Stark shift of propargylamine at 300 kV/cm

Treat propargylamine (SMILES C#CCN), with the dihedral C–C–N–(lone pair) near 180°, as a rigid rotor with principal axes a, b and c, ignoring nuclear spin and any torsion or inversion (whose tunnelling can average away a component of a real dipole). Its calculated dipole (B3LYP/def2-SVPD) is 0.61 D along the a axis and 0.5 D along the b axis. With no angular momentum about the field, a state is a function of the field's direction n = (x, y, z) in the frame (a, b, c). In GHz, with its rounded rotational constants, a coupling of 0.5034 per D·kV/cm and L = −i n×∇ on the unit sphere,

H = 29.7 L_x² + 4.56 L_y² + 4.14 L_z² − 92.1x − 75.5y.

Bound its lowest eigenvalue E, and how well 300 kV/cm orients the dipole. All claims are about this model, not about experiment.

Bounds, including derived ones and any figure marked "at least", are rounded outwards (lower ones down, upper ones up), and the field term's minimum is rounded down. Gaps and percentages come from the printed bounds.

The field term alone gives E ≥ −119.091. To use the kinetic energy, take Barta's bound E ≥ min Hψ/ψ with ψ = exp(k·n). The linear part of this local energy is (8.7k_x − 92.1)x + (33.84k_y − 75.5)y, when k_z = 0, and the rest is −29.7(n×k)_x² − 4.56(n×k)_y² − 4.14(n×k)_z². Cancelling the linear part, with k ≈ (10.6, 2.23, 0), proves E ≥ −659, worse than before. The better choice k = (2.1, 1, 0) has

Hψ/ψ ≈ −73.83x − 41.66y − 4.14x² + 17.388xy − 18.257y² − 49.81z².

Add 49.81(x² + y² + z² − 1), which is zero, and complete the squares:

45.67(x + 0.1904y − 0.8083)² + 29.9(y − 0.4617)² + 0.0004z² − 86.021.

Done in exact fractions, this gives E ≥ −86.03.

From above, k = (2.7, 1.3, 0) has |⟨n⟩| = coth 2|k| − 1/(2|k|) = 0.833160, with |k| = 2.99666, and energy (0.833160/2.99666)(4.35·2.7² + 16.92·1.3² − 92.1·2.7 − 75.5·1.3). Hence E ≤ −79.65.

For a convergent ladder, keep the spherical harmonics up to J, and within the rest replace the field term by its minimum, about −119.091. That lowers H and leaves only shell J + 1 coupled; higher shells lie above 4.14(J + 2)(J + 3) − 119.091. At J = 0 the coupled levels solve E = −92.1²/[3(−110.4 − E)] − 75.5²/[3(−85.3 − E)], the rest of shell 1 lies at −84.8, and the bound is the least of all these.

J | lower | Ritz (upper) | gap/|E| | time
0 | −139 | 0 | 174% | 5 ms
1 | −121 | −60 | 76% | 6 ms
2 | −97 | −76 | 26% | 6 ms
3 | −81.0 | −79.4 | 2.0% | 5 ms
4 | −80.025 | −79.947 | 0.098% | 7 ms
5 | −79.9871 | −79.9838 | 0.0041% | 8 ms
6 | −79.985792 | −79.985694 | 0.00012% | 9 ms
7 | −79.985759 | −79.985756 | 3.8×10⁻⁶% | 10 ms

So the exponentials miss E by 7.6% from below and 0.42% from above, and the ladder passes them at J = 3 and J = 4. Second-order perturbation theory, −(92.1²/8.7 + 75.5²/33.84)/3 = −381, is too low by at least 300. Harmonic libration about the field, with quanta 31.40 and 59.10, gives half their sum less 119.091, or −73.84, too high by at least 6.1. Taken alone, the dipole along a gives [−66.018, −66.017] and the dipole along b gives [−35.226, −35.225]; their sum is too low by at least 21.

E is concave in the field, and its slope against the relative field is −√(92.1² + 75.5²)⟨cos⟩, for the angle between dipole and field. At 297 and 303 kV/cm it is at least −79.0231 and −80.9497, against at most −79.9857 midway. So (−79.0231 + 79.9857)/0.01 ≤ √(92.1² + 75.5²)⟨cos⟩ ≤ (−79.9857 + 80.9497)/0.01, and for propargylamine ⟨cos⟩ lies in [0.8082, 0.8095]. The last Ritz state has ⟨n⟩ = (0.745, 0.367, 0), uncertified, for a dipole along (0.773, 0.634, 0). The next eigenvalue of this H, 8.7 above E without a field, lies in [−43.89548, −43.89537] by the last row's matrices, which is 36.0902 to 36.0904 above it.

Gaps and ratios use the printed bounds unless stated. Intermediate decimals and uncertified values are each rounded from full precision. The comparisons with E use the table's best bounds, which are tighter than the worked exponentials'.